The second electron miniband of a nonpolar ZnO/MgZnO superlattice with five layers in 5.2 nm

At zero in-plane momentum, an electron's envelope u(z) has H = −(d/dz) p (d/dz) + V, with p = (38.1/m) meV nm² for a relative mass m. These model layers repeat without end:

layer | material | d (nm) | V (meV) | m
1 | Mg0.3Zn0.7O | 0.5 | 420 | 0.3
2 | ZnO | 1.2 | 0 | 0.24
3 | Mg0.1Zn0.9O | 1.2 | 140 | 0.26
4 | Mg0.3Zn0.7O | 0.8 | 420 | 0.3
5 | ZnO | 1.5 | 0 | 0.24

Enclose miniband 2 for all Bloch vectors, in meV.

All bounds are rounded outwards (lower ones down, upper ones up). Widths, gaps and percentages come from the printed bounds.

A free (Neumann) cut lets u jump, so it can only lower the levels. A hard (Dirichlet) one forces u = 0, and can only raise them. Neither leaves any dependence on the Bloch vector. Cutting all five interfaces leaves boxes with levels V + p(jπ/d)², from j = 0 if free and j = 1 if hard. Here p ≈ 127.00, 158.75, 146.54, 127.00, 158.75 and pπ²/d² ≈ 5013.8, 1088.1, 1004.4, 1958.5, 696.36. Rounded outwards, the free levels start 0, 0, 140 and the hard ones 697, 1089, 1145.

Cutting through the middles of layers 1 and 4 leaves two wells.

between layers | lowest free levels ≥ | lowest hard levels ≤
1 and 4 | 113.3, 371.6 | 225.5, 703.0
4 and 1 | 106.4, 561.6 | 320.5, 1303.0

Sorted, these put miniband 2 in [113.3, 320.5] and miniband 3 above 371.6, which proves a gap between them.

Each level is certified by a count. A layer's solution with end values u and w gives ⟨H − E⟩ = a(u² + w²) − 2buw, where q = √(|E − V|/p), a = pq cot qd and b = pq/sin qd (hyperbolic if E < V). Adding these forms gives an exact Schur complement, a cyclic matrix in which neighbouring interfaces couple by −b (the last by +b if u is antiperiodic). So the levels below E number Σ ⌊qd/π⌋, over layers with E > V, plus that matrix's negative pivots (Wittrick–Williams).

By Floquet theory the bottom of miniband 2 is the second antiperiodic level. At E = 193.8, with p and q unrounded in the later columns:

layer | E − V | q | qd | a | b
1 | −226.2 | 1.3346 | 0.667 | 290.63 | 236.09
2 | 193.8 | 1.1049 | 1.326 | 43.84 | 180.80
3 | 53.8 | 0.6059 | 0.727 | 99.80 | 133.58
4 | −226.2 | 1.3346 | 1.068 | 214.93 | 132.17
5 | 193.8 | 1.1049 | 1.657 | −15.22 | 176.06

From the interface before layer 1, the diagonal is 275.41, 334.47, 143.64, 314.73, 199.71 and the corner entry 176.06. These rounded entries have pivots 275, 132, −104, 487, 0.28, of the same signs as the exact ones, so the count is 0 + 1 = 1 and the bottom is above 193.8.

The top of miniband 2 is the second periodic level. At E = 262.2:

layer | E − V | q | qd | a | b
1 | −157.8 | 1.1147 | 0.557 | 279.77 | 241.31
2 | 262.2 | 1.2852 | 1.542 | 5.84 | 204.10
3 | 122.2 | 0.9132 | 1.096 | 68.81 | 150.47
4 | −157.8 | 1.1147 | 0.892 | 198.76 | 139.51
5 | 262.2 | 1.2852 | 1.928 | −76.09 | 217.75

From the interface before layer 1, the diagonal is 203.68, 285.61, 74.65, 267.57, 122.67 and the corner entry −217.75. These rounded entries have pivots 204, −0.28, 147708, 267, −0.49, of the same signs as the exact ones, so the count is 0 + 2 = 2 and the top is below 262.2.

Bisecting on the same count gives the levels for each choice of cut:

cut at | bottom ≥ | top ≤ | excess over the last row's width | time
every interface | 0 | 1089 | 1496% | –
every barrier | 113.3 | 320.5 | 204% | 0.3 s
middle of layer 1 only | 139 | 267 | 88% | 71 ms on average
middle of layer 2 only | 138 | 368 | 237% | –
middle of layer 3 only | 193 | 307 | 67% | –
middle of layer 4 only | 192.2 | 271.8 | 17% | –
middle of layer 5 only | 172 | 431 | 280% | –
no cut | 193.87 | 262.11 | – | 59 ms

The free cut in layer 1 loses about 55 at the bottom. Adding γu² just after it and subtracting γu² just before it changes nothing in the uncut crystal, but makes the bound 191.29 at γ = −460, 193.87 at γ = −910 and 193.06 at γ = −1800 meV nm. These γ are chosen from the uncut crystal's edge state, as about half, once and twice its p(du/dz)/u ≈ −914 there.

With no cut, the bottom is also at most 193.88 and the top at least 262.10, so the width lies in [68.22, 68.24]. Miniband 1 ends in [137.93, 137.94], so the gap below lies in [55.93, 55.95]. Miniband 3 starts in [430.31, 430.32], so the gap above lies in [168.20, 168.22].